The spin of six strongly repelling electrons on a seven-site cluster with 12 bonds

The seven sites have one orbital each, and the 12 bonds are 1–2–3–4–5–6, 1–4, 1–7, 2–5, 2–6, 2–7, 3–6 and 4–7. The Hamiltonian is H = −t Σ hᵢⱼ + U Σ nᵢ↑nᵢ↓, where hᵢⱼ = Σσ (c†ᵢσ cⱼσ + h.c.) hops along a bond. Here t = −1, so energies are in units of |t|.

This finite Hubbard model holds six electrons, and E(S) is its lowest energy with total spin S. Which spin does the ground state have at large U, and from which U on can that be proved?

Each U that suffices for the proof is rounded up, as are bounds marked ≤, and any U up to which a trial state wins is rounded down. Ratios and percentages come from the printed numbers.

The one-electron levels are −2.66500, −1.30537, −1, 0, 0.12345, 1.32069 and 3.52623. The fully polarized state fills the lowest six, for an energy of −3.5262 at any U. There is one hole, and the product of the matrix elements −t is positive around every loop, so Nagaoka's theorem puts that state among the lowest at U = ∞. Let T be the hopping, P project on states with no doubly occupied site, and Q = 1 − P. At U = ∞ only PTP is left.

S | multiplets in P | in Q | lowest of T | lowest of PTP
0 | 35 | 455 | −9.9407 | −3.1129
1 | 63 | 525 | −8.9407 | −3.2665
2 | 35 | 105 | −7.5119 | −3.4018
3 | 7 | 0 | −3.5262 | −3.5262

The septet wins at U = ∞, and since that state feels no repulsion, its energy E* ≈ −3.5262 is an upper bound at every U. For another spin, let γ be the height of PTP above E*, and κ the depth of T below E*, so that Q(H − E*)Q ≥ U − κ. With B = QTP, the Schur complement shows that this spin lies above E* once U > κ + ‖B(PTP − E*)⁻¹B†‖, and more crudely once U > κ + ‖B‖²/γ. For S = 2 the crude value is about 3.9857 + 16.34/0.1244. Keeping all of QHQ gives the exact U at which the spin passes E*. Each value is rounded up and verified (0.2 s in all), and covers every larger U.

S | κ | γ | ‖B‖² | U that suffices: crude | with the resolvent | with all of QHQ
0 | 6.4145 | 0.4133 | 26.64 | 70.9 | 37.4 | 30.1
1 | 5.4145 | 0.2597 | 22.74 | 93.0 | 40 | 33.8
2 | 3.9857 | 0.1244 | 16.34 | 136 | 41.8 | 37.1

So the ground state is a septet for every U ≥ 37.1. The crude test asks for 3.7 times that, and the resolvent for 1.13 times. Trial states show where full polarization fails. Moving the top electron to the lowest orbital with its spin reversed gains 3.9857, and costs U times the double occupancy Σ⟨nᵢ↑⟩⟨nᵢ↓⟩ = 2×0.651×0.072 + 0.742×0.215 + 2×0.795×0.177 + 0.765×0.267 + 0.600×0.020 ≈ 0.751. A Gutzwiller factor g on the doubly occupied amplitudes trades one for the other.

g | ⟨T⟩ − E* ≤ | double occupancy ≤ | beats E* for U <
1 | −3.9856 | 0.75124 | 5.30
0.7 | −3.8030 | 0.59673 | 6.37
0.5 | −3.2687 | 0.43019 | 7.59
0.3 | −2.0467 | 0.21371 | 9.57
0.2 | −1.1119 | 0.10778 | 10.31
0.1 | −0.0287 | 0.02932 | 0.97
0.05 | 0.5222 | 0.00750 | never

The best state with one reversed spin beats E* up to U = 37. The threshold for full polarization therefore lies between 37 and 37.1. The table's best Gutzwiller state gets to 28% of the latter. Uncertified values of E(S) − E*, for the spins that depend on U, are:

U | S = 0 | S = 1 | S = 2
1 | −5.031 | −4.404 | −3.270
2 | −3.833 | −3.572 | −2.637
5 | −1.942 | −1.961 | −1.330
10 | −0.852 | −0.829 | −0.500
20 | −0.215 | −0.195 | −0.120
50 | 0.167 | 0.086 | 0.033
100 | 0.291 | 0.174 | 0.079

Other electron numbers N < 7 go the same way.

N | E* | other S | κ | γ | ‖B‖² | U with the resolvent | with all of QHQ
2 | −4.2775 (S = 0) | 1 | −0.3071 | 0.3071 | 0.00 | 0 | 0
3 | −5.1164 (S = 1/2) | 3/2 | −0.1460 | 0.1460 | 0.00 | 0 | 0
4 | −5.7545 (S = 1) | 0 | 2.1862 | 0.1782 | 22.10 | 43.1 | 37.8
4 | the same | 2 | −0.7841 | 0.7841 | 0.00 | 0 | 0
5 | −5.1017 (S = 1/2) | 3/2 | 2.5337 | 0.1053 | 17.33 | 63.2 | 58.9
5 | the same | 5/2 | −0.2548 | 0.2548 | 0.00 | 0 | 0